Weighted clusters for the SU(5) Heisenberg model on the bilayer triangular lattice, J = (1, 1)

SU(5) spins, each with five colours, sit on the infinite bilayer triangular lattice. Its 2D cell has two sites (A1, A2), and A1(1,0) is A1 shifted by (1,0) cells. Each cell's seven bonds form two symmetry classes:
class 1, J₁ = 1: A1–A1(1,0), A1–A1(0,1), A1–A1(1,−1), A2–A2(1,0), A2–A2(0,1), A2–A2(1,−1) (in a layer, making separate nets)
class 2, J₂ = 1: A1–A2 (rungs, making dimers)
H = Σ J Pᵢⱼ counts each bond once. Pᵢⱼ swaps two sites' colours. Bound the ground-state energy per site, e.

Bounds are rounded outwards (lower ones down, upper ones up), and a tiny safety margin can shift even round values. Gaps and percentages come from the printed numbers.

Let p₁, p₂ be the means of ⟨P⟩ over each class. Then e = 3p₁ + 0.5 p₂. The contents of Young diagrams with at most five rows show 6p₁ + p₂ ≥ −4 on a seven-arm star (A1, A2, A1(1,0), A1(−1,0), A1(0,1), A1(0,−1), A1(1,−1), A1(−1,1)). Multiplying by 0.5 gives e ≥ −2.0000.

Any state bounds e from above. These repeat a unit along the given cell vectors, perhaps with commuting or disjoint gates on top, so that interval arithmetic can evaluate them on the infinite lattice.
optimized unit | repeated by | e ≤
six unentangled spins | (1,1) (1,−2) | 10⁻⁶
three 6-site clusters | (4,−5) (1,1) | −0.8915
three 6-site clusters joined by nine 2-site gates | (4,−5) (1,1) | −0.9113

For Anderson's cluster bound, spread one cell's total couplings, 6 for p₁ and 1 for p₂, over the matching terms in a cluster, to make an operator W. Averaged over its symmetry copies, ⟨W⟩ = 2e in the ground state, so e ≥ λ/2 for its lowest eigenvalue λ. The weights can be tuned, and other terms added with weights that cancel over equivalent places, since neither changes that average. These are four of 20 clusters tried with tuned weights, each the best trade-off of bound and simplicity in its size range, except III, picked as a weaker contrast:
I, a class-1 bond with one of its ten neighbours: A1, A1(1,0), A2
II, A1 with six of its seven neighbours: A1, A1(−1,0), A1(0,−1), A1(−1,1), A1(0,1), A1(1,−1), A2
III, a square with three of its 16 neighbours: A1, A2, A2(1,0), A1(1,0), A1(−1,0), A2(0,1), A2(1,−1)
IV, A1 with its seven neighbours: A1, A2, A1(1,0), A1(−1,0), A1(0,1), A1(0,−1), A1(1,−1), A1(−1,1)

The table has certified lower bounds on e, with the number of free weights in brackets. The gap is from a row's best bound to the best trial state's energy, relative to 1.6113, that state's depth below the infinite-temperature energy 0.7.
cluster | sites | bonds by class | equal weights | tuned weights | added pair terms | added three-site terms | gap | seconds
I | 3 | 1+1 | −3.5001 | none free | none free | not run | 161% | <0.1
II | 7 | 9+1 | −2.5992 | −2.3815 (4) | −2.3741 (8) | −2.3685 (20) | 90% | 0.7
III | 7 | 7+2 | −3.0644 | −3.0542 (5) | −3.0316 (9) | −3.0316 (21) | 132% | 0.5
IV | 8 | 12+1 | −2.4014 | −2.0001 (1) | none free | not run | 68% | 0.3
On IV, tuned weights close 27% of the gap from −2.4014 and added pair terms none.

Number the sites of IV from 1 to 8. Each row's terms share its weight evenly.
for | terms | equal weight | mean in a ground state of that W | tuned weight
p₁ | 1–3, 1–4, 1–5, 1–6, 1–7, 1–8 | 3 | −0.500 | 6
p₁ | 3–5, 3–7, 4–6, 4–8, 5–8, 6–7 | 3 | −0.768 | 0
p₂ | 1–2 | 1 | −1.000 | 1
Equal weights let p₁ be −0.768 on 3–5 but −0.500 on the equivalent 1–3. Tuning gives these two terms the weights 0 and 1.0, and both means become −0.588 in a mixture of the tuned W's lowest states. For the Young diagrams [2,2,2,1,1], [3,2,1,1,1], [4,1,1,1,1], [3,2,2,1], [3,3,1,1], W's lowest levels are −4.0000, −4.0000, −4.0000, −3.0000, −3.0000, and no other sector goes below the least of them. With these rounded weights, interval Cholesky factorization proves W ≥ −4.0001, so e ≥ −2.0001.

No cluster here improves on the −2.0000 worked out above. So −2.0000 ≤ e ≤ −0.9113, which is 0.9113 to 2.0000 below the unentangled state's 0.
uncertified mean | optimum of cluster IV | best trial state | difference × coefficient in e
p₁ | −0.5855 | −0.2935 | 0.8760
p₂ | −0.4873 | −0.0618 | 0.2128
The last column adds up to 1.0888, which is cluster IV's gap.

Retuning cluster II, without added terms, at other values of J₂ gives these bounds, beside its uncertified means:
J₂ | e ≥ | p₁ | p₂
0.25 | −2.3634 | −0.79 | 0.08
0.5 | −2.3588 | −0.79 | −0.01
0.75 | −2.3655 | −0.78 | −0.09
1.25 | −2.4251 | −0.60 | −1.00
1.5 | −2.5501 | −0.60 | −1.00
2 | −2.8001 | −0.60 | −1.00